Is there a gap in a qubit chain with the move 011 ↔ 101?

Each site of an infinite chain has the states |0⟩, |1⟩, and H = Σhᵢ, where hᵢ acts on 3 consecutive sites as P₁ + P₂, with orthogonal projectors on
P₁: |011⟩ − 3|101⟩
P₂: the span of |010⟩, |100⟩, |111⟩
Bound Δ, the infimum of the positive spectrum over all finite defects and domain walls between zero-energy states.

All bounds are rounded outwards (lower ones down, upper ones up). The percentage width comes from the printed bounds, as does the percentage after “at least”, which is rounded down.

The moves conserve the count N(1). Up to period 3, the repeating pattern on which no term acts is 0.

Upper bounds. H maps a finite defect in such patterns only to other shapes and positions of it, and any positive level among these is at least Δ. A search of hundreds of defects for low levels gave these examples:
- …000 11001 000… and …000 101001 000… form a closed class, which stays in place. On it 10H = [[31,−3], [−3,59]]. Here the lowest level is (45 − √205)/10 ≤ 3.069.
- …000 1 000… cannot move. On it H = 2.
- …000 11 000… and …000 101 000… form a closed class, which stays in place. On it 10H = [[11,−3], [−3,39]]. Here the lowest level is (25 − √205)/10 ≤ 1.06822.

On 4 sites, h₁+h₂ splits the strings on which it acts into connected classes:
0010 (and 4 more with this spectrum): 1
0011 0101 (and 1 more with this spectrum): [[1,−3], [−3,19]]/10, characteristic polynomial 10x² − 20x + 1, eigenvalues (10 − 3√10)/10, (10 + 3√10)/10
0100 (and 1 more with this spectrum): 2
0111 1011 1101: [[11,−3,0], [−3,10,−3], [0,−3,9]]/10, characteristic polynomial (x − 1)(100x² − 200x + 81), eigenvalues (10 − √19)/10, 1, (10 + √19)/10

On 5 sites, h₁+h₂+h₃ has these classes:
00010 (and 4 more with this spectrum): 1
00011 00101: [[1,−3], [−3,19]]/10, characteristic polynomial 10x² − 20x + 1, eigenvalues (10 − 3√10)/10, (10 + 3√10)/10
00100 (and 5 more with this spectrum): 2
00110 01010: [[1,−3], [−3,29]]/10, characteristic polynomial 5x² − 15x + 1, eigenvalues (15 − √205)/10, (15 + √205)/10
00111 01011 01101 10011 10101: [[11,−3,0,0,0], [−3,20,−3,0,0], [0,−3,10,0,−3], [0,0,0,11,−3], [0,0,−3,−3,28]]/10, eigenvalues 0.835, 1.03, 1.08, 2.16, …
01100 10100: [[11,−3], [−3,29]]/10, characteristic polynomial 10x² − 40x + 31, eigenvalues (20 − 3√10)/10, (20 + 3√10)/10
01110 10110 11010: [[11,−3,0], [−3,10,−3], [0,−3,19]]/10, eigenvalues 7/10, 13/10, 2
01111 10111 11011 11101: [[21,−3,0,0], [−3,20,−3,0], [0,−3,10,−3], [0,0,−3,19]]/10, characteristic polynomial (x − 2)(50x³ − 250x² + 386x − 177), eigenvalues 0.833, 1.78, 2, 2.39
11111: 3

A short certificate, checked exactly, is M = 0.79{h₁,h₂} + 0.21{h₂,h₃} + {h₁,h₃} + ΣᵢΣ_P aᵢ(P) Pᵢ ≥ 0, where h = ΣP:
projector | a₁, a₂, a₃ | 1 − Σa
P₁ | 0.12, 0.41, 0.11 | 0.36
P₂ | 0.01, 0.4, 0.23 | 0.36
The anticommutators have total weight 1 at each distance up to 2, as in H², and farther terms commute and have products ≥ 0. So the translates of M add up to at most H² − 0.36H, and Δ ≥ 0.36.

Lower bounds. Let εₘ be the least nonzero level of m consecutive terms with open ends. Terms more than 2 apart commute, so their products are ≥ 0, and ‖h‖ ≤ 1. Squaring the block and adding its translates, as Knabe did, then gives Δ ≥ (mεₘ − 2²)/(m − 2), which no length below makes positive. More flexibly, a semidefinite program makes Σᵢⱼhᵢhⱼ/(m − |i − j|) − γΣhᵢ/m + Y⊗1 − 1⊗Y ≥ 0 on the block, where Y acts on the excited states of m − 1 terms, within each class of strings that they connect. Over all translates Y cancels and only distant products are missing, so H² ≥ γH and Δ ≥ γ.
m | largest matrix | εₘ ≥ | in the class of | unknowns in Y | γ | seconds
3 | 5 | 0.0513 | 00011 | 19 | 0.768 | 0.05
4 | 9 | 0.0513 | 000011 | 52 | 1.06821 | 0.09
5 | 14 | 0.0513 | 0000011 | – | not run | 0.03
6 | 28 | 0.0513 | 00000011 | – | not run | 0.04
7 | 48 | 0.0513 | 000000011 | – | not run | 0.08
8 | 90 | 0.0513 | 0000000011 | – | not run | 0.1
9 | 165 | 0.0513 | 00000000011 | – | not run | 0.2

What mattered at m = 4. Each version of that inequality is limited by a worst block state (uncertified), whose products at distance 0, 1, … add up to about the best γ, in units of its energy. With Y = 0 it has ≈0, ≈0, 50, 50% of its energy on successive terms, whereas Y forces equal shares.
version | % of its energy in the leading parts of h | products by distance | γ
Y = 0 | P₁: 50, P₂: 50 | 1.000, −1.265, ≈0, ≈0 | none
no products beyond distance 2 | P₁: 87, P₂: 13 | 1.000, −0.151, −0.078 | 0.770
full | P₂: 96, P₁: 4 | 1.000, −0.060, 0.107, 0.021 | 1.06821

So 1.06821 ≤ Δ ≤ 1.06822, a width of under 0.001% of the upper bound. The level ε₉ ≤ 0.0514, with ≈0, ≈0, ≈0, ≈0, ≈0, ≈0, ≈0, 50, 50% of its energy on successive terms, lies at least 95% below Δ: the ends put it inside the bulk gap.